A two-dimensional donor in a magnetic field: moment bounds

In effective atomic units H = ½(p + A)² − 1/r in the continuum plane, with A_φ = ½r and no spin. Enclose E, the lowest level that goes as e^(imφ) with m = −4.

Bounds are rounded outwards (lower ones down, upper ones up). Gaps and percentages come from the printed numbers.

The radial potential is 8/r² − 1/r − 2 + 0.125r². Without the charge, the lowest radial function is g = r⁴ exp(−0.25r²), at 0.5. Write E = 0.5 − b. Then b > 0, and dropping the r² term gives b ≤ 409/162.

The true radial function ψ is positive, so μⱼ = ∫rʲgψ dr are moments of a positive measure. Testing the equation against rʲg gives (b + ½j)μⱼ₊₁ = μⱼ + ½j(j + 8)μⱼ₋₁. From μ₀ = 1,
  μ₁ = 1/b
  μ₂ = (μ₁ + (9/2)μ₀)/(b + 0.5) = (2 + 9b)/[b(1 + 2b)]
  μ₃ = (μ₂ + 10μ₁)/(b + 1) = (12 + 29b)/[b(1 + 2b)(1 + b)]
  μ₄ = (μ₃ + (33/2)μ₂)/(b + 1.5) = (90 + 421b + 297b²)/[b(1 + 2b)(1 + b)(3 + 2b)]
  μ₅ = (μ₄ + 24μ₃)/(b + 2) = (954 + 3085b + 1689b²)/[b(1 + 2b)(1 + b)(3 + 2b)(2 + b)]
  μ₆ = (μ₅ + (65/2)μ₄)/(b + 2.5) = (13608 + 66750b + 69353b² + 19305b³)/[b(1 + 2b)(1 + b)(3 + 2b)(2 + b)(5 + 2b)]

So every Hankel determinant of the moments is positive. Each is cleared of positive factors here, and solved within the interval left so far.
  μ₀μ₂ − μ₁²: −1 + 9b² > 0, so b ≥ 0.33333.
  μ₁μ₃ − μ₂²: 8 + 13b − 59b² − 81b³ > 0, so b ≤ 0.37964.
  3×3, from μ₀ to μ₄: 30 + 13b − 754b² − 1110b³ + 3696b⁴ + 8246b⁵ + 3888b⁶ > 0, so b ≥ 0.34884.
  3×3, from μ₁ to μ₅: 1512 + 15306b + 47225b² − 25742b³ − 416268b⁴ − 788286b⁵ − 566246b⁶ − 139968b⁷ > 0, so b ≤ 0.35030.
  4×4, from μ₀ to μ₆: 40500 + 852876b + 4323813b² − 574732b³ − 60885284b⁴ − 156550728b⁵ + 5135280b⁶ + 681323032b⁷ + 1393012512b⁸ + 1373161200b⁹ + 743475228b¹⁰ + 211441248b¹¹ + 24634368b¹² > 0, so b ≥ 0.34950.

To illustrate, take b a little off the final result. At b = 0.347, μ₁ to μ₄ are 2.88184, 8.71528, 27.8647 and 92.9436, and the matrix from μ₀ has pivots 1.00, 0.410 and −1.4. At b = 0.352, μ₁ to μ₅ are 2.84091, 8.61609, 27.3855, 91.5502 and 318.368, and the matrix from μ₁ has pivots 2.84, 1.25 and −3.1. So both are excluded.

Exact root isolation continues this, with abs(b) taken at the last upper bound:
last moment | degree in b | b ≥ | b ≤ | gap/abs(b) | seconds
μ₂ | 2 | 0.3 | 2.6 | 6.6 | <0.001
μ₃ | 3 | 0.333 | 0.380 | 0.13 | 0.001
μ₄ | 6 | 0.348 | 0.380 | 0.092 | 0.003
μ₅ | 7 | 0.3488 | 0.3503 | 0.0043 | 0.003
μ₆ | 12 | 0.34950 | 0.35030 | 0.0023 | 0.005
μ₇ | 14 | 0.349501 | 0.349560 | 1.7e-4 | 0.008
μ₈ | 20 | 0.349530 | 0.349560 | 8.6e-5 | 0.01
μ₉ | 22 | 0.3495305 | 0.3495333 | 8.0e-6 | 0.02
μ₁₀ | 30 | 0.3495320 | 0.3495333 | 3.7e-6 | 0.04
μ₁₁ | 33 | 0.34953201 | 0.34953216 | 4.3e-7 | 0.05
So 0.15046784 ≤ E ≤ 0.15046799. First-order theory gives b ≈ √0.5·Γ(9/2)/Γ(5) ≈ 0.34270, which understates the binding by 2.0%.